From DQ towards DQG, one inequality at a time: nitromethane (CH₃NO₂), (6e, 6o)

The model geometry is Cs, with these bond lengths in Å: C–N 1.49; each N–O 1.21; C–H1, C–H3 1.09; C–H2 1.09. Angles: O1–N–C 117°, H2–C–N 107°, H1–C–N 108°. Dihedrals: H2–C–N–O1 −89°, H1–C–N–O1 30°, H3–C–N–O1 152°. H is the Coulomb Hamiltonian of 6 electrons in the 6 natural orbitals of a ¹A′ CASSCF/def2-SVP solution, with 13 inner orbitals (8 a′, 5 a″) kept full. This finite model is defined by its integrals in double precision, and its lower bounds say nothing about the continuum.

Orbitals (Cs labels; main atomic weights):
1 (a′): σ(C–H2); C 2p 38%, H2 1s 35%
2 (a′): σ(C–N); C 2p 41%, N 2p 33%
3 (a″): nonbonding; O 2p 99%
4 (a′): π*(N–O); O 2p 55%, N 2p 40%
5 (a′): σ*(C–N); C 2p 38%, N 2p 21%, C 2s 17%
6 (a′): σ*(C–H2); H2 1s 51%, C 2p 35%

The determinant Φ with occupations |222000⟩ lies at −243.4614 hartree. E is H's lowest singlet eigenvalue, in millihartree (mEh) from there, and −E will be called the correlation energy. Starting from the DQ lower bound, how much does each short violated inequality of type G buy?

Energy bounds are rounded outwards (lower ones down, upper ones up). The gaps and percentages that follow come from the printed numbers.

⟨H⟩ is linear in the one- and two-electron density matrices (the moments), so its minimum under conditions that every state obeys is a lower bound, here certified in interval arithmetic. The minimizing moments are called the optimum. With annihilators a, occupations n = a†a and their total N, ⟨B†B⟩ ≥ 0 for any linear combination B of monomials aa (D), a†a† (Q) or a†a (G). The moments are spin-invariant, and obey the sum rules ⟨X(N − 6)⟩ = ⟨XS_z⟩ = 0 for X = 1 or a†a.

Full CI (100 ¹A′ functions) gives a state Ψ with the leading weights |222000⟩ 0.917, |220200⟩ 0.064, |202020⟩ 0.0057, |022002⟩ 0.0037, |112002⟩ 0.0024, |112020⟩ 0.0019 and occupations 1.983, 1.979, 1.869, 0.131, 0.021, 0.018. Ψ proves E ≤ −86.39 and is numerically exact, so a lower bound's gap to that is its own slack. DQ gives E ≥ −148.2, a gap of 72% of the correlation energy, and DQG gives E ≥ −88.86 (2.9%, in 0.2 s). Each step below finds a few monomials that expose a violation in the last optimum, imposes the condition on all their combinations (a small block of its matrix), and minimizes again. Progress is given as a share of the way from DQ to DQG. Moments are uncertified, and those of the DQ optimum include the occupations 1.929, 1.941, 1.863, 0.140, 0.055, 0.073.

Step 1. The optimum violates G on orbitals 3 [nonbonding] and 4 [π*(N–O)]. Take B₁ = a†₄↓a₃↓ and B₂ = a†₃↑a₄↑.
rounded mean of | Ψ | DQ
B₁†B₁ = n₃↓(1−n₄↓) = n₃↓ − n₃↓n₄↓ | 0.934 | 0.911
B₂†B₂ = (1−n₃↑)n₄↑ = n₄↑ − n₃↑n₄↑ | 0.065 | 0.050
B₁†B₂ = a†₃↓a₄↓a†₃↑a₄↑ = a†₃↑a†₃↓a₄↓a₄↑ | −0.247 | −0.275
For B = B₁ + 3B₂, the last column gives ⟨B†B⟩ = 0.911 + 9×0.050 − 6×0.275 = −0.289, against 0.037 in Ψ. Then E ≥ −146.9, up by 1.3, and 2.2% of the way.

Step 2. The optimum violates G on orbital 5 [σ*(C–N)]. For B = a†₅↑a₅↓, B†B = (1−n₅↑)n₅↓ = n₅↓ − n₅↑n₅↓ has the mean 0.001 in Ψ, but −0.008 in that optimum. Then E ≥ −146.2, up by 0.7, and 3.4% of the way.

Step 3. The optimum violates G on orbitals 1 [σ(C–H2)], 2 [σ(C–N)] and 5 [σ*(C–N)]. Take B₁ = a†₁↑a₅↑ and B₂ = a†₁↑a₂↑.
rounded mean of | Ψ | after step 2
B₁†B₁ = (1−n₁↑)n₅↑ = n₅↑ − n₁↑n₅↑ | 0.003 | 0.031
B₂†B₂ = (1−n₁↑)n₂↑ = n₂↑ − n₁↑n₂↑ | 0.008 | 0.007
B₁†B₂ = (1 − n₁↑)a†₅↑a₂↑ | 0.000 | −0.024
In the last column the cross term's size exceeds the Cauchy–Schwarz limit √(0.031×0.007) = 0.015. For B = B₁ + B₂, ⟨B†B⟩ = 0.031 + 0.007 − 2×0.024 = −0.010, against 0.011 in Ψ. Then E ≥ −145.8, up by 0.4, and 4.0% of the way.

Step 4. The optimum violates G on orbital 2 [σ(C–N)]. For B = a†₂↑a₂↓, B†B = (1−n₂↑)n₂↓ = n₂↓ − n₂↑n₂↓ has the mean 0.003 in Ψ, but −0.005 in that optimum. Then E ≥ −145.6, up by 0.2, and 4.4% of the way.

Step 5. The optimum violates G on orbitals 1 [σ(C–H2)], 2 [σ(C–N)], 5 [σ*(C–N)] and 6 [σ*(C–H2)]. Take B₁ = a†₁↑a₅↓, B₂ = a†₁↑a₂↓ and B₃ = a†₆↑a₅↓.
rounded mean of | Ψ | after step 4
B₁†B₁ = (1−n₁↑)n₅↓ = n₅↓ − n₁↑n₅↓ | 0.002 | 0.027
B₂†B₂ = (1−n₁↑)n₂↓ = n₂↓ − n₁↑n₂↓ | 0.006 | 0.012
B₃†B₃ = n₅↓(1−n₆↑) = n₅↓ − n₅↓n₆↑ | 0.009 | 0.004
B₁†B₂ = (1 − n₁↑)a†₅↓a₂↓ | 0.000 | −0.018
B₁†B₃ = −n₅↓a†₆↑a₁↑ | 0.000 | −0.007
B₂†B₃ = a†₂↓a₁↑a†₆↑a₅↓ = a†₂↓a†₆↑a₅↓a₁↑ | −0.001 | −0.010
For B = B₁ + B₂ + B₃, the last column gives ⟨B†B⟩ = 0.027 + 0.012 + 0.004 − 2×0.018 − 2×0.007 − 2×0.010 = −0.027, against 0.015 in Ψ. Then E ≥ −144.3, up by 1.3, and 6.6% of the way.

Step 6. The optimum violates G on orbitals 1 [σ(C–H2)] and 2 [σ(C–N)]. Take B₁ = a†₁↑a₁↓ and B₂ = a†₂↑a₁↓.
rounded mean of | Ψ | after step 5
B₁†B₁ = (1−n₁↑)n₁↓ = n₁↓ − n₁↑n₁↓ | 0.0027 | 0.0123
B₂†B₂ = n₁↓(1−n₂↑) = n₁↓ − n₁↓n₂↑ | 0.0081 | 0.0023
B₁†B₂ = −n₁↓a†₂↑a₁↑ | 0.0017 | −0.0108
In the last column the cross term's size exceeds the Cauchy–Schwarz limit √(0.0123×0.0023) = 0.0053. For B = B₁ + B₂, ⟨B†B⟩ = 0.0123 + 0.0023 − 2×0.0108 = −0.0070, against 0.0142 in Ψ. Then E ≥ −144.1, up by 0.2, and 6.9% of the way.

Step 7. The optimum violates G on orbitals 1 [σ(C–H2)], 2 [σ(C–N)], 4 [π*(N–O)] and 6 [σ*(C–H2)]. Take B₁ = a†₄↓a₆↓ and B₂ = a†₂↑a₁↑.
rounded mean of | Ψ | after step 6
B₁†B₁ = (1−n₄↓)n₆↓ = n₆↓ − n₄↓n₆↓ | 0.008 | 0.004
B₂†B₂ = n₁↑(1−n₂↑) = n₁↑ − n₁↑n₂↑ | 0.010 | 0.002
B₁†B₂ = a†₆↓a₄↓a†₂↑a₁↑ = a†₂↑a†₆↓a₄↓a₁↑ | 0.000 | 0.008
In the last column the cross term's size exceeds the Cauchy–Schwarz limit √(0.004×0.002) = 0.003. For B = B₁ − B₂, ⟨B†B⟩ = 0.004 + 0.002 − 2×0.008 = −0.010, against 0.018 in Ψ. Then E ≥ −144.1, with no visible gain.

Step 8. The optimum violates G on orbitals 3 [nonbonding] and 5 [σ*(C–N)]. Take B₁ = a†₃↑a₃↓ and B₂ = a†₅↑a₅↓.
rounded mean of | Ψ | after step 7
B₁†B₁ = (1−n₃↑)n₃↓ = n₃↓ − n₃↑n₃↓ | 0.000 | 0.003
B₂†B₂ = (1−n₅↑)n₅↓ = n₅↓ − n₅↑n₅↓ | 0.001 | 0.000
B₁†B₂ = a†₃↓a₃↑a†₅↑a₅↓ = a†₃↓a†₅↑a₅↓a₃↑ | 0.000 | 0.006
In the last column B₂ has a mean square of about zero, which by Cauchy–Schwarz leaves no room for such a cross term. For B = B₁ − B₂, ⟨B†B⟩ = 0.003 + 0.000 − 2×0.006 = −0.009, against 0.001 in Ψ. Then E ≥ −143.9, up by 0.2, and 7.2% of the way.

Step 9. The optimum violates G on orbitals 1 [σ(C–H2)] and 2 [σ(C–N)]. Take B₁ = a†₁↑a₂↓ and B₂ = a†₂↑a₂↓.
rounded mean of | Ψ | after step 8
B₁†B₁ = (1−n₁↑)n₂↓ = n₂↓ − n₁↑n₂↓ | 0.006 | 0.013
B₂†B₂ = (1−n₂↑)n₂↓ = n₂↓ − n₂↑n₂↓ | 0.003 | 0.000
B₁†B₂ = −n₂↓a†₂↑a₁↑ | −0.002 | −0.009
In the last column B₂ has a mean square of about zero, which by Cauchy–Schwarz leaves no room for such a cross term. For B = B₁ + 2B₂, ⟨B†B⟩ = 0.013 + 4×0.000 − 4×0.009 = −0.023, against 0.010 in Ψ. Then E ≥ −143.0, up by 0.9, and 8.8% of the way.

Step 10. The optimum violates G on orbitals 1 [σ(C–H2)], 2 [σ(C–N)], 5 [σ*(C–N)] and 6 [σ*(C–H2)]. Take B₁ = n₆↓, B₂ = a†₂↑a₅↑ and B₃ = a†₂↑a₁↑.
rounded mean of | Ψ | after step 9
B₁†B₁ = n₆↓ | 0.009 | 0.047
B₂†B₂ = (1−n₂↑)n₅↑ = n₅↑ − n₂↑n₅↑ | 0.008 | 0.028
B₃†B₃ = n₁↑(1−n₂↑) = n₁↑ − n₁↑n₂↑ | 0.010 | 0.003
B₁†B₂ = n₆↓a†₂↑a₅↑ | 0.000 | 0.020
B₁†B₃ = n₆↓a†₂↑a₁↑ | 0.003 | 0.012
B₂†B₃ = (1 − n₂↑)a†₅↑a₁↑ | 0.000 | −0.012
For B = B₁ − B₂ − 2B₃, the last column gives ⟨B†B⟩ = 0.047 + 0.028 + 4×0.003 − 2×0.020 − 4×0.012 − 4×0.012 = −0.049, against 0.045 in Ψ. Then E ≥ −142.3, up by 0.7, and 9.9% of the way.

Some later steps, taken in the same way:
step | type | the block's lowest eigenvalue | E ≥ | of the way | gap over −E
15 | G | −0.0043 | −141.5 | 11% | 64%
20 | G | −0.0011 | −141.1 | 12% | 63%
30 | G | −0.00062 | −140.5 | 13% | 63%
40 | G | −0.000063 | −140.5 | 13% | 63%

At step 10, withdrawing the block of step 1, 2, 3, 4, 5, 6, 7, 8, 9 or 10 would cost under 0.1, under 0.1, under 0.1, under 0.1, 1.5, 0.1, under 0.1, 0.1, 0.5 or 0.7 mEh. After step 40, the whole matrix still has an eigenvalue of −0.15 in G.